The magnetization curve of a spin-(1, 1, ½, ½) Heisenberg strip with four sites, one square and one pendant spin per cell

Each cell n ∈ ℤ has spins aₙ, bₙ, cₙ and dₙ of lengths 1, 1, ½ and ½ (ħ = 1), and

H = H₀ − h Sᶻ_total, with H₀ = Σₙ [aₙ·bₙ + aₙ·cₙ + dₙ·aₙ₊₁ + aₙ·aₙ₊₁ + cₙ·dₙ].

Bound M, the ground state's Sᶻ per cell, for h ≥ 0.

Bounds on energies, M and h are rounded outwards (lower ones down, upper ones up). Widths come from the printed bounds.

Let e(h) be the ground-state energy per cell. At h = 4, the translates of

K = a₁·b₁ + a₁·c₁ + d₁·a₂ + a₁·a₂ + c₁·d₁ − 2.5 aᶻ₁ − 1.5 aᶻ₂ − 4 bᶻ₁ − 4 cᶻ₁ − 4 dᶻ₁

add up to H. The lowest sectors of K begin at −8.816 for total Sᶻ = 1 (22 states), −10.2004 for 2 (13), −10.026 for 3 (5) and −8.75 for 4 (1). So e(4) ≥ −10.201.

Below, L ≤ e comes in the same way from clusters of up to nine spins, with optimized weights. These are separate certificates, which are not printed, and L(4) = −9.941 improves on the bound from K. A matrix-product state with ⟨H₀⟩ ≤ ε and magnetization m (both rounded safely) gives e ≤ U = ε − hm, rounded up. Reversing all spins shows that M ≥ 0 for h > 0. A ground state at h is a trial state at h′, so (h′ − h)M ≤ U(h) − L(h′), and the best h′ on each side gives the last column. A cluster certificate proves M = 3 for h > 6.412.

h | ε | m | U | L | proved M
0 | −4.0846 | 0 | −4.0846 | −4.224 | within ±0.57
0.5 | −3.9454 | 0.5313 | −4.211 | −4.365 | 0 to 1.10
1 | −3.6076 | 0.9902 | −4.5978 | −4.761 | 0.46 to 1.48
1.5 | −3.1886 | 1.3284 | −5.1812 | −5.336 | 0.84 to 1.73
2 | −2.7436 | 1.5843 | −5.9122 | −6.074 | 1.15 to 1.95
2.5 | −2.2838 | 1.7894 | −6.7573 | −6.909 | 1.42 to 2.10
3 | −1.8199 | 1.9585 | −7.6954 | −7.857 | 1.62 to 2.25
3.5 | −1.36 | 2.1002 | −8.7107 | −8.85 | 1.80 to 2.37
4 | −0.8523 | 2.2356 | −9.7947 | −9.941 | 1.93 to 2.46
4.5 | −0.2779 | 2.3707 | −10.946 | −11.092 | 2.09 to 2.62
5 | 0.3758 | 2.5084 | −12.1662 | −12.254 | 2.22 to 2.73
5.5 | 1.0842 | 2.6433 | −13.4539 | −13.563 | 2.39 to 2.80
6 | 1.8652 | 2.7791 | −14.8094 | −14.891 | 2.55 to 2.89
6.5 | 3.25 | 3 | −16.25 | −16.25 | 3

The trial magnetization rises at every step of this grid until it saturates.

At h = 3, the rows 2 and 4 give (−6.074 + 7.6954)/1 ≤ M ≤ (−7.6954 + 9.941)/1. That interval depends on the cluster (a run of sites in the order a₁, b₁, c₁, d₁, a₂, …) as follows. The row a₁…a₂ beats the −10.201 of K on the same cluster, because K has simple weights in place of the optimal ones.

best of up to three clusters of each length, by the sum of both L | L(2) | L(4) | M(3) | width, as a part of saturation | time
a₁…a₂ | −6.401 | −10.194 | 1.29 to 2.50 | 40% | 0.09 s
d₁…a₃ | −6.334 | −10.184 | 1.36 to 2.49 | 38% | 0.2 s
a₁…c₂ | −6.312 | −10.175 | 1.38 to 2.48 | 37% | 0.2 s
a₁…d₂ | −6.307 | −10.168 | 1.38 to 2.48 | 37% | 0.5 s
first table (up to 9 spins) | −6.074 | −9.941 | 1.62 to 2.25 | 21% | 2 s

The rounded table can't prove an exactly flat plateau, but it limits how wide one can be. A state of magnetization M has ⟨H₀⟩ ≥ L + hM for every row of the first table. To be a ground state it must lie at or below every trial energy, which is possible only between the fields listed here for chosen values of M.

M | ⟨H₀⟩ ≥ | lowest h | highest h
0 | −4.224 | 0 | (−3.9454 + 4.224)/0.5313 ≤ 0.53
1 | −3.761 | (−3.761 + 3.9454)/(1 − 0.5313) ≥ 0.39 | (−2.7436 + 3.761)/(1.5843 − 1) ≤ 1.75
2 | −1.85 | (−1.85 + 2.7436)/(2 − 1.5843) ≥ 2.14 | (−0.8523 + 1.85)/(2.2356 − 2) ≤ 4.24